When does a Dirac level dive? Critical couplings of the softened Coulomb field (1 − e^(−25r))/r

In the continuum in three dimensions (ħ = c = 1, unit mass), the radial Dirac equations are G′ + κG/r = (1 + E − V)F and F′ − κF/r = (1 − E + V)G. Here V = −ζf, with f = (1 − e^(−25r))/r. For κ = −1, 1 and −2, bound the ζ at which the lowest level reaches the lower continuum, E = −1. Errors are relative to that ζ.

Bounds are rounded outwards (lower ones down, upper ones up). Errors come from the printed numbers.

At E = −1, eliminating F leaves the form ∫[(G′ + κG/r)²/(ζf) + (2 − ζf)G²] dr, which is positive until the level dives. Completing the square with any y(r) gives ζ ≥ inf L, where L = (2 + y′ − 2κy/r)/((1 + y²)f). Setting the form to zero for a trial G, with averages in G², gives ζ ≤ (1 + √(1 + PK))/P, with P = ⟨f⟩ and K = ⟨(G′/G + κ/r)²/f⟩. From a simple start, and with coefficients from convex optimization, each step adds the term that does best and can be rounded and proved in interval arithmetic, with near ties going to the shorter formula. A few of the others, picked by rank, are compared with it, using unrounded and uncertified optima. The tables give L at a few radii, the lower bound's error, and the time to round and prove it. Errors are measured from the middle of a validated node count's interval.

Take κ = −1.
1. With y = 0.9, L = (2 + 1.8/r)/(1.81f) ≥ 1.18, tightest at r ≈ 0.13.
2. Adding 1/(0.2 + r) removes 95% of the error. That gain would be 92% as large with e^(−5r) and 50% with r/(0.05 + r). With y = 1.83 − 0.354/(0.2 + r), y′ + 2y/r = 3.66/r − 1.77(2 + 5r)/(r(1 + 5r)²) and L ≥ 1.446, tightest at r ≈ 0.065 and 0.35.
3. Adding r e^(−2r) removes 44% of the error. That gain would be 82% as large with e^(−5r) and 29% with r/(0.1 + r). With y = 2.2 − 0.434/(0.2 + r) − 1.28r e^(−2r), y′ + 2y/r = 4.4/r − 2.17(2 + 5r)/(r(1 + 5r)²) + 1.28(2r − 3)e^(−2r) and L ≥ 1.452, tightest at r ≈ 0.040 and 0.23.
4. Adding r e^(−5r) removes 87% of the error. That gain would be 96% as large with e^(−10r) and 33% with r/(0.05 + r). With y = 2.46 − 0.4868/(0.2 + r) − 1.82r e^(−2r) − 0.577r e^(−5r), y′ + 2y/r = 4.92/r − 2.434(2 + 5r)/(r(1 + 5r)²) + 1.82(2r − 3)e^(−2r) + 0.577(5r − 3)e^(−5r) and L ≥ 1.45867, tightest at r ≈ 0.038, 0.13 and 0.35.
A node count gives 1.459644 < ζ < 1.459645.
step | L(0.02) | L(0.073) | L(0.17) | L(0.39) | L(1) | error | time
1 | 2.58 | 1.28 | 1.20 | 1.43 | 2.10 | 19% | 8 ms
2 | 1.522 | 1.447 | 1.454 | 1.447 | 1.584 | 0.93% | 60 ms
3 | 1.4674 | 1.4536 | 1.4526 | 1.4594 | 1.5387 | 0.52% | 90 ms
4 | 1.4698 | 1.45956 | 1.45887 | 1.45874 | 1.45907 | 0.067% | 0.1 s
G = r e^(−6.8r) has P = 221850/37249 ≈ 5.95586 and K = ⟨6.8²/f⟩ ≈ 10.3885, so ζ ≤ 1.500 (2.8%). G = r² e^(−12r^(1/3)) has P ≈ 5.44538 and K = ⟨(1/r − 4/r^(2/3))²/f⟩ ≈ 8.73745, so ζ ≤ 1.4636 (0.27%).

Take κ = 1.
1. With y = −0.9, L = (2 + 1.8/r)/(1.81f) ≥ 1.18, tightest at r ≈ 0.13.
2. Adding 1/√r removes 91% of the error. That gain would be 93% as large with 1/(0.05 + r). With y = 0.6 − 0.532/√r, y′ − 2y/r = −1.2/r + 1.33/r^(3/2) and L ≥ 1.603, tightest at r ≈ 0.079 and 0.35.
3. Adding r/(0.05 + r) removes 66% of the error. That gain would be 86% as large with e^(−10r). With y = 6.4 − 1.29/√r − 5.118r/(0.05 + r), y′ − 2y/r = −12.8/r + 3.225/r^(3/2) + 102.36(1 + 40r)/(1 + 20r)² and L ≥ 1.632, tightest at r ≈ 0.11 and 0.45.
A node count gives 1.64670 < ζ < 1.64671.
step | L(0.02) | L(0.062) | L(0.14) | L(0.32) | L(0.9) | error | time
1 | 2.58 | 1.35 | 1.18 | 1.35 | 1.99 | 28% | 7 ms
2 | 1.905 | 1.611 | 1.621 | 1.606 | 1.999 | 2.7% | 40 ms
3 | 1.638 | 1.647 | 1.635 | 1.642 | 1.776 | 0.89% | 80 ms
G = r² e^(−9.6r) has P ≈ 4.62909 and K = ⟨(3/r − 9.6)²/f⟩ ≈ 10.6891, so ζ ≤ 1.76 (6.9%). G = r³ e^(−15r^(1/3)) has P ≈ 3.77047 and K = ⟨(4/r − 5/r^(2/3))²/f⟩ ≈ 6.99033, so ζ ≤ 1.6525 (0.35%).

Take κ = −2.
1. With y = 0.9, L = (2 + 3.6/r)/(1.81f) ≥ 2.2, tightest at r ≈ 0.16.
2. Adding 1/(0.2 + r) removes 95% of the error. That gain would be 94% as large with e^(−5r). With y = 1.77 − 0.3334/(0.2 + r), y′ + 4y/r = 7.08/r − 1.667(4 + 15r)/(r(1 + 5r)²) and L ≥ 2.435, tightest at r ≈ 0.10 and 0.44.
3. Adding r/(0.25 + r²) removes 80% of the error. That gain would be 94% as large with e^(−5r). With y = 2.14 − 0.4206/(0.2 + r) − 0.22r/(0.25 + r²), y′ + 4y/r = 8.56/r − 2.103(4 + 15r)/(r(1 + 5r)²) − 0.88(5 + 12r²)/(1 + 4r²)² and L ≥ 2.4449, tightest at r ≈ 0.12 and 0.70.
A node count gives 2.44740 < ζ < 2.44741.
step | L(0.04) | L(0.1) | L(0.2) | L(0.39) | L(0.9) | error | time
1 | 3.22 | 2.29 | 2.22 | 2.42 | 2.98 | 10% | 7 ms
2 | 2.535 | 2.435 | 2.447 | 2.436 | 2.511 | 0.51% | 50 ms
3 | 2.4591 | 2.4453 | 2.4468 | 2.4481 | 2.4498 | 0.10% | 0.2 s
G = r² e^(−11r) has P = 51099675/9759362 ≈ 5.23596 and K = ⟨11²/f⟩ ≈ 27.8169, so ζ ≤ 2.504 (2.3%). G = r^(7/2) e^(−19r^(1/3)) has P ≈ 4.84126 and K = ⟨(1.5/r − 19/(3r^(2/3)))²/f⟩ ≈ 24.1786, so ζ ≤ 2.4509 (0.14%).

The local and trial bounds alone prove that κ = −1 dives before κ = 1, and prove that κ = 1 dives before κ = −2. With ζ = Z/137, they put the critical charge for κ = −1 between 199.8 and 200.6.